Two unequal rooms joined by one door

The hard box 0 < x < 22, 0 < y < 10 has a thin hard wall at x = 13, open for 1 < y < 9. Bound the lowest levels of the continuum −∇².

Bounds, including those on the lowest level's shift, are rounded outwards (lower ones down, upper ones up). Gaps, percentages and the shift come from the printed numbers.

Without the wall, the first levels are 73π²/6050 = 0.1191 and 221π²/12100 = 0.1803. With the door shut, the first is 269π²/16900 = 0.157096. At energy E, the mode sin qy with q = mπ/10 has κ = √(q² − E), and with unit value at the wall and zero at both ends, its slope drops there by D = κ(coth 13κ + coth 9κ).

Weinstein's method lowers the levels by relaxing ψ = 0 on the wall to the single condition ∫gψ dy = 0. Take g = 1 on (0, 0.75), 6 on (0.75, 1), 6 on (9, 9.25) and 1 on (9.25, 10), so that G = ∫g sin qy dy = [1 + 5 cos(3q/4) − 6 cos(q) + 6 cos(9q) − 5 cos(37q/4) − cos(10q)]/q. At E = 0.123:

m | κ | D | G | G²/D ≤
1 | 0.155897i | −0.05004 | 0.990 | −19.58
3 | 0.8748 | 1.750 | 2.706 | 4.19
5 | 1.531 | 3.062 | 3.709 | 4.50
7 | 2.171 | 4.342 | 3.760 | 3.26
9 | 2.8056 | 5.611 | 2.896 | 1.50
11 | 3.438 | 6.876 | 1.414 | 0.30
13 | 4.069 | 8.138 | −0.224 | 0.01
15 | 4.6993 | 9.399 | −1.536 | 0.26
17 | 5.329 | 10.66 | −2.162 | 0.44
19 | 5.959 | 11.92 | −1.968 | 0.33

The modes that the table skips have G = 0. The later terms add at most 1.62, for a total of at most −3.17. A negative total means that the constraint removes the one level below E, so λ₁ ≥ 0.123. From above, let ψ solve −∇²ψ = Eψ in each room. Across the door it is piecewise linear, with 0 at the ends and 1 at 1.5, 3 at 5 and 1 at 8.5. Its transform is F = [−2 sin(q) + 10/7 sin(3q/2) + 8/7 sin(5q) + 10/7 sin(17q/2) − 2 sin(9q)]/q². At E = 0.126:

m | κ | D | F | F²D ≤
1 | 0.165239i | −0.09377 | 12.198 | −13.95
3 | 0.8731 | 1.746 | −1.753 | 5.37
5 | 1.530 | 3.060 | −0.339 | 0.36
7 | 2.1703 | 4.341 | −0.998 | 4.33
9 | 2.805 | 5.610 | −0.330 | 0.62
11 | 3.4375 | 6.875 | −0.205 | 0.29
13 | 4.0686 | 8.137 | 0.236 | 0.46
15 | 4.699 | 9.398 | 0.220 | 0.46
17 | 5.329 | 10.66 | 0.252 | 0.68
19 | 5.958 | 11.92 | 0.039 | 0.02

The modes that the table skips have F = 0. The later terms add at most 0.64, for a total of at most −0.72. This has the sign of ∫|∇ψ|² − Eψ², so λ₁ ≤ 0.126. With several functions of each kind the sums become matrices, whose negative eigenvalues count the levels. The first row below starts afresh, with a constant g on each piece of wall and a single hat function in each door, and later rows subdivide these, most finely near the wall's tips.

functions g, ψ | λ₁ | λ₂ | λ₃ | λ₄ | λ₁'s gap/shift | time
2, 1 | 0.1226 to 0.1302 | 0.1814 to 0.1846 | 0.2839 to 0.2878 | 0.4271 to 0.4349 | 23% | 0.1 s
6, 5 | 0.1237 to 0.1255 | 0.1818 to 0.1826 | 0.2844 to 0.2854 | 0.4290 to 0.4309 | 5.4% | 0.1 s
12, 11 | 0.12394 to 0.12426 | 0.1819 to 0.1821 | 0.2845 to 0.2847 | 0.4292 to 0.4296 | 0.97% | 0.2 s
26, 23 | 0.124015 to 0.124049 | 0.1819 to 0.1820 | 0.2845 to 0.2846 | 0.4293 to 0.4294 | 0.10% | 0.3 s

The shift of λ₁ from the shut room is 0.03304 to 0.03309, and the table divides by the first. That is 87% of what removing the wall would give, with 80% of it open.